The ground-state spin of Mn₄Fe₃ as a strip of 5 edge-sharing triangles

Sites 1, 2, 6, 7 are Mn³⁺ (s = 2); sites 3, 4, 5 are Fe³⁺ (s = 5/2). H = Σ J Sᵢ·Sⱼ over 11 bonds (model values, cm⁻¹):
J = 60 on 3–4, 4–5
J = 10 on 1–2, 1–3, 2–3, 2–4, 3–5, 4–6, 5–6, 5–7, 6–7
Without diagonalizing, which total spin from 1/2 to 31/2 has the least energy E(S)? M is the total Sᶻ.

Bounds, including those in the coupled state's steps, are rounded outwards (lower ones down, upper ones up). Differences and the percentage come from the printed bounds.

Lieb–Mattis fails on the loop 1–2–3–1, with its 3 antiferromagnetic bonds. A best collinear state turns 2, 3, 5, 6 down and frustrates 2–3, 3–5, 5–6, for an energy −1192.5 + 2×162.5 = −867.5 and |M| = 5/2.

S(A) sums the spins on the sites A, and a ⊗ b → c gives the sizes of two spins and of their sum. In a coupled state Sᵢ acts as gᵢS(A) (projection theorem), with g = 1 at first. Joining A to B adds the energy K times the product S(A)·S(B), where K = Σ J gᵢgⱼ over the bonds between them:
  Align S(3,5) to 5: g = 1/2, inner bonds 10×6.25 = 62.5.
  S(3,5) with S₄, 5 ⊗ 5/2 → 5/2: product (8.75 − 30 − 8.75)/2 = −15, K = 2×60×(1/2) = 60, energy −900; g scales by (30 − 15)/8.75 = 12/7 and −5/7.
  S(3,4,5) with S₆, 5/2 ⊗ 2 → 9/2: product (24.75 − 8.75 − 6)/2 = 5, K = 10×(−5/7) + 10×(6/7) = 10/7, energy 50/7; g scales by (8.75 + 5)/24.75 = 5/9 and 4/9.
  S(3,4,5,6) with S₇, 9/2 ⊗ 2 → 5/2: product (8.75 − 24.75 − 6)/2 = −11, K = 10×(10/21) + 10×(4/9) = 580/63, energy −6380/63; g scales by (24.75 − 11)/8.75 = 11/7 and −4/7.
  S₂ with S(3…7), 2 ⊗ 5/2 → 9/2: product (24.75 − 6 − 8.75)/2 = 5, K = 10×(110/147) + 10×(−275/441) = 550/441, energy 2750/441; g scales by (6 + 5)/24.75 = 4/9 and 5/9.
  S₁ with S(2…7), 2 ⊗ 9/2 → 5/2: product (8.75 − 6 − 24.75)/2 = −11, K = 10×(4/9) + 10×(550/1323) > 8.6016, energy < −94.61.
So min E ≤ 62.5 − 900 + 50/7 − 6380/63 + 2750/441 − 94.61 < −1020.0, with S = 5/2. A matrix-product state certifies E(5/2) ≤ −1032. Any sector with a lower bound above that is out.

Split H − 50M into solvable pieces, whose minima add up to a lower bound. M′ is a piece's own M:
  10 S₁·S₂ − 30M′ is least at 2 ⊗ 2 → 2: 10×(−3) − 30×2 = −90; likewise S₆·S₇
  10 S₁·S₃ − 20M′ is least at 2 ⊗ 5/2 → 3/2: 10×(−5.5) − 20×(3/2) = −85; likewise S₅·S₇
  40 S₄·S(3,5) is least at 5/2 ⊗ 5 → 5/2: 40×(−15) = −600
  5 S(2,3,4)² − 20M′ is least at spin 1: 5×2 − 20×1 = −10; likewise S(4,5,6)²
  5 S(3,4,5)² − 10M′ is least at spin 1/2: 5×0.75 − 10×(1/2) = −1.25
Bonds in several pieces get their full J: 40 + 2×10 = 60 on 3–4 (and bonds equivalent by symmetry). The pieces' fields total 30 + 20 = 50 on 1, 2, 6, 7; 2×20 + 10 = 50 on 3, 4, 5. Subtract the squares' s(s+1) terms, 366.25. The sum is −2×90 − 2×85 − 600 − 2×10 − 1.25 − 366.25 = −1337.5, so at M = S, E(S) ≥ −1337.5 + 50S. That reaches −1032 at S ≈ 6.11, and excludes S ≥ 13/2.

A moment bound minimizes ⟨H⟩ requiring only ⟨O†O⟩ ≥ 0 for spin polynomials O of a given degree (at degree 3, scalars and vectors on connected sites), and that S² acts as S(S+1) in the moments used. Optimality adds two facts about a sector's lowest state: ⟨[H, Sᵢ·Sⱼ×Sₖ]⟩ = 0, and ⟨[O, [H, O]]⟩ ≥ 0 for O = Σ c Sᵢ·Sⱼ. Certified bounds on E(S) (costs are for S = 5/2), with a dash where one wasn't run:
S | multiplets | degree 1 (12 moments, <0.1 s) ≥ | degree 2 (135, <0.1 s) ≥ | + optimality (135, 0.1 s) ≥ | + degree 3 (622, 0.6 s) ≥ | trial ≤
1/2 | 674 | −1196.6 | −1018.7 | – | – | –
3/2 | 1250 | −1213.6 | −1026.9 | −1026.6 | −1024.3 | −1024.0
5/2 | 1650 | −1227.5 | −1033.0 | −1032.8 | −1032.1 | −1032.0
7/2 | 1835 | −1205.2 | −1011.0 | −1010.7 | −1009.4 | −1008.9
9/2 | 1812 | −1176.5 | −982.3 | – | – | –
11/2 | 1623 | −1141.1 | −946.9 | – | – | –
The spins not listed are already excluded.

Degree 1 removes none; degree 2 removes S = 1/2, 3/2, 7/2, 9/2 and 11/2. E(5/2) is enclosed to 0.1 cm⁻¹ (0.0097% of 1032). So the ground state has S = 5/2, as the collinear state suggests. The lowest level of another spin lies between −1024.3 + 1032 = 7.7 and −1024 + 1032.1 = 8.1 cm⁻¹ higher.

Uncertified mean ⟨Sᶻᵢ⟩ at M = S = 5/2 in the last relaxation (trial state in brackets): −1.36 (−1.36) on {1,7}, 1.64 (1.64) on {2,6}, 1.75 (1.75) on {3,5}, −1.56 (−1.56) on {4}.